Closed walks for free fermions on an open chain of seven sites

Each site has one fermion mode, and the number of particles is free. Enclose the lowest eigenvalue E₀ of
  (a) H = (c₁†c₂ − 2c₂†c₃ − c₃†c₄ − c₄†c₅ − 2c₅†c₆ + c₆†c₇ + h.c.) − c₁†c₁ − c₂†c₂ + c₃†c₃ − c₄†c₄ + c₅†c₅ − c₆†c₆ − c₇†c₇
  (b) H = (−c₁†c₂ + c₂†c₃ − c₃†c₄ − c₄†c₅ + c₅†c₆ − c₆†c₇ + h.c.) − c₁†c₁ − c₂†c₂ − c₃†c₃ + c₄†c₄ − c₅†c₅ − c₆†c₆ − c₇†c₇

Bounds, including intermediate ones, are rounded outwards (lower ones down, upper ones up). Percentages come from the rounded numbers as printed.

(a) Let T be the one-particle matrix. Filling its negative levels gives E₀ = (tr T − S)/2, with S = tr |T|. S is bounded through the traces of powers of T, which are sums over closed walks. Here tr T = −3. Applied to each site's unit vector, T, T² and T³ give
  site 1 (and 7, in another order): (−1, 1, 0, 0, 0, 0, 0), (2, −2, −2, 0, 0, 0, 0), (−4, 8, 2, 2, 0, 0, 0)
  site 2 (and 6): (1, −1, −2, 0, 0, 0, 0), (−2, 6, 0, 2, 0, 0, 0), (8, −8, −14, −2, −2, 0, 0)
  site 3 (and 5): (0, −2, 1, −1, 0, 0, 0), (−2, 0, 6, 0, 1, 0, 0), (2, −14, 6, −7, 1, −2, 0)
  site 4: (0, 0, −1, −1, −1, 0, 0), (0, 2, 0, 3, 0, 2, 0), (2, −2, −7, −3, −7, −2, 2)
Their squared norms add up to tr T² = 2·2 + 2·6 + 2·6 + 3 = 31, tr T⁴ = 2·12 + 2·44 + 2·41 + 17 = 211 and tr T⁶ = 2·88 + 2·332 + 2·290 + 123 = 1543. By Hölder's inequality, √((tr T²)³/tr T⁴) ≤ S ≤ √(n tr T²) for n sites. That is √(31³/211) ≤ S ≤ √(7·31), or 11.8823 ≤ S ≤ 14.7310.

By the rows' sums of absolute values, every level has a size x between 0 and 4. Sum over the levels a polynomial that is nonnegative there, and whose only odd power is x:
  (x − 2)²(4 − x)(x + 8) = −x⁴ + 44x² − 144x + 128, so S ≤ (−211 + 44·31 + 128·7)/144 = 683/48 ≤ 14.2292
  (2x² − 7x + 4)²(4x² + 28x + 57) = 16x⁶ − 296x⁴ + 2201x² − 2744x + 912, so S ≤ (16·1543 − 296·211 + 2201·31 + 912·7)/2744 ≤ 13.4283
  x(2x − 5)²(4 − x)(36x² + 324x + 845) = −144x⁶ + 4504x⁴ − 56325x² + 84500x, so S ≥ (144·1543 − 4504·211 + 56325·31)/84500 ≥ 12.0464
Finally, E₀ = (−3 − S)/2.

Hence −8.2142 ≤ E₀ ≤ −7.5232, a gap of 11% of the upper bound's depth below the spectrum's mean (at −3/2). Numerically (uncertified) E₀ ≈ −8.0279, so the upper bound has 73% of the slack.

(b) Here tr T = −5. Applied to each site's unit vector, T, T² and T³ give
  site 1 (and 7): (−1, −1, 0, 0, 0, 0, 0), (2, 2, −1, 0, 0, 0, 0), (−4, −5, 3, 1, 0, 0, 0)
  site 2 (and 6): (−1, −1, 1, 0, 0, 0, 0), (2, 3, −2, −1, 0, 0, 0), (−5, −7, 6, 1, 1, 0, 0)
  site 3 (and 5): (0, 1, −1, −1, 0, 0, 0), (−1, −2, 3, 0, 1, 0, 0), (3, 6, −5, −4, −1, 1, 0)
  site 4: (0, 0, −1, 1, −1, 0, 0), (0, −1, 0, 3, 0, −1, 0), (1, 1, −4, 3, −4, 1, 1)
So tr T² = 2·2 + 2·3 + 2·3 + 3 = 19, tr T⁴ = 2·9 + 2·18 + 2·15 + 11 = 95 and tr T⁶ = 2·51 + 2·112 + 2·88 + 45 = 547. By Hölder's inequality, √(19³/95) ≤ S ≤ √(7·19), or 8.4970 ≤ S ≤ 11.5326.

Now x ≤ 3:
  (2x − 3)²(3 − x)(x + 6) = −4x⁴ + 99x² − 243x + 162, so S ≤ (−4·95 + 99·19 + 162·7)/243 = 2635/243 ≤ 10.8437
  (2x² − 7x + 5)²(4x² + 28x + 59) = 16x⁶ − 272x⁴ + 2211x² − 3430x + 1475, so S ≤ (16·547 − 272·95 + 2211·19 + 1475·7)/3430 ≤ 10.2759
  x(x − 2)²(3 − x)(7x² + 49x + 100) = −7x⁶ + 131x⁴ − 1012x² + 1200x, so S ≥ (7·547 − 131·95 + 1012·19)/1200 = 2653/300 ≥ 8.8433
Finally, E₀ = (−5 − S)/2.

Hence −7.6380 ≤ E₀ ≤ −6.9216, a gap of 16% of the upper bound's depth below the spectrum's mean (at −5/2). Numerically E₀ ≈ −7.3926, so the upper bound has 66% of the slack.